Bose–Hubbard model on the square bilayer at filling 2

Each site of the infinite square bilayer (one layer directly above the other) holds any number of bosons, n = b†b. A site has 4 in-plane bonds and 1 interlayer bond.
H = −Σ_in-plane K_ij − ½ Σ_interlayer K_ij + Σ u_i, with K_ij = b_i†b_j + h.c. and u = 4n(n − 1).
Bound e, the lowest energy per site at mean density ⟨n⟩ = 2.

Bounds and percentage ranges are rounded outwards (lower ends down, upper ends up). Gaps and other percentages come from the printed numbers.

Anderson's bound writes H as a sum of overlapping cluster Hamiltonians h, each at least its lowest level. A chemical potential handles the density: replacing u by v = u − 6.5n shifts e by −13. Each h conserves N = Σ n, so small N can be diagonalized (levels at or near the minimum are rounded down, to certified floors). For the tail of large N, h is bounded by a sum of one-site floors, since ±K_ij ≤ n_i + n_j.
An in-plane bond has h = −K₁₂ + (2/9)(v₁ + v₂). On |2, 2⟩, |3, 1⟩, |4, 0⟩ (symmetrized) it is [−20/9, −2√3, 0; −2√3, −4/9, −2; 0, −2, 44/9]. For N = 0…5 the lowest levels are 0, −2.444, −4.189, −5.051, −5.066, −4.205. For whole n the floor is (8/9)n² − (10/3)n ≥ 2n − 8 on each end, so h ≥ 2N − 16, which is at least −4 from N = 6 on.
An interlayer bond has 1/2 times the h of an in-plane bond.
So e ≥ 13 + 2 × (−5.066) + 1/2 × (−2.533) ≥ 1.601.

For the star of bonds around a site, let h be 0.58u − 5.33n at the centre, plus the mean of 0.38u − 3.06n − 2K over its 4 in-plane neighbours, plus 0.04u − 0.26n − 0.25K for its interlayer neighbour. For N = 0…15 the lowest levels are 0, −5.551, −7.684, −9.222, −10.499, −11.573, −12.462, −13.174, −13.728, −14.147, −14.438, −14.603, −14.6455, −14.565, −14.364, −14.042, and none is below −13.600 from there to N = 20. For whole n the floor is 2.32n² − 9.9n ≥ n − 12.52 on the centre, 0.38n² − 1.645n ≥ n − 4.515 on each of 4 tips and 0.16n² − 0.67n ≥ n − 4.35 on one tip, so h ≥ N − 34.93, which is at least −13.93 from N = 21 on. The stars add up to H with u replaced by u − 8.65n, so e ≥ 17.3 − 14.6455 ≥ 2.654.

Trial states bound e from above. The best Gutzwiller product of one-site states that was found has probabilities P(0), P(1), … ≈ 0.017, 0.244, 0.494, 0.214, 0.029, 0.002, <0.001, … with |⟨b⟩| = 1.29. From its unrounded amplitudes, on-site energy 10.625 and hopping −7.5159 give e ≤ 3.110. Products of clusters of 2 sites, holding 1/4 of the in-plane bonds, give 3.080. Those of 4 sites, holding 1/2 of the in-plane bonds, give 3.047.

In the table, a cluster's bonds first have equal weights within a class, each with its share of its ends. Then each u, n and bond gets its own weight. The chemical potential is optimized for every entry. Sectors up to the listed N are certified one by one, on symmetric states, which hold the lowest level by Perron–Frobenius. Gaps from the reweighted bounds to 3.047 are relative to T = 7.54, the size of the hopping energy in the cluster product.
clusters | sites | N ≤ | states in the largest sector | e ≥ (equal) | e ≥ (reweighted) | gap | seconds
bonds | 2, 2 | 24 | 13 | 1.601 | 1.601 | 19% | 0.1
4-rings | 4, 4 | 12 | 119 | 2.336 | 2.365 | 9.0% | 0.2
stars | 6 | 22 | 5774 | 2.641 | 2.655 | 5.2% | 3

Once averaged over the lattice's symmetries, a state has the same ⟨n⟩, ⟨u⟩ and ⟨K⟩ throughout each class, and reweighting exploits that. The optimum of the equally weighted stars has these uncertified averages:
part | averages | its best share of the class's u or K
α: 1 site of degree 5 | ⟨n⟩ = 2.00, ⟨u⟩ = 10.54 | 0.58
β: 4 sites of degree 1 | ⟨n⟩ = 2.00, ⟨u⟩ = 10.27 | 0.38
γ: 1 site of degree 1 | ⟨n⟩ = 1.99, ⟨u⟩ = 9.99 | 0.04
4 in-plane bonds α–β | ⟨K⟩ = 3.46 | 1.00
1 interlayer bond α–γ | ⟨K⟩ = 3.34 | 1.00
After reweighting, ⟨u⟩ = 10.40 on sites, ⟨K⟩ = 3.45 on in-plane bonds and ⟨K⟩ = 3.39 on interlayer bonds. Leaving the weights of n or of u unoptimized gives 2.645 or 2.641. With all weights free, also making equivalent sites agree on every P(n) up to n = 5 adds nothing visible. At the reweighted optimum (2.655) the 6-site cluster has N = 12, and P(n) ≈ 0.014, 0.232, 0.518, 0.212, 0.023, 0.001, <0.001, … on a site of degree 5, against 0.016, 0.242, 0.498, 0.214, 0.028, 0.002, <0.001, … in the cluster product. Thus 2.655 ≤ e ≤ 3.047, and the Gutzwiller bound is too high by 0.83% to 6.1% of T.

With the hopping scaled by s, using reweighted stars:
s | e ≥ | Gutzwiller e ≤ | its largest |⟨b⟩|
1/4 | 7.633 | 7.872 | 0.84
1/2 | 6.284 | 6.603 | 1.17
3/4 | 4.543 | 4.936 | 1.25
5/4 | 0.685 | 1.191 | 1.32
3/2 | −1.340 | −0.789 | 1.33
2 | −5.494 | −4.870 | 1.36
As e is concave in s, the true hopping energy at s = 1 is at least (−5.494 − 3.047)/1 = −8.541 and at most (3.047 − 6.284)/0.5 = −6.474.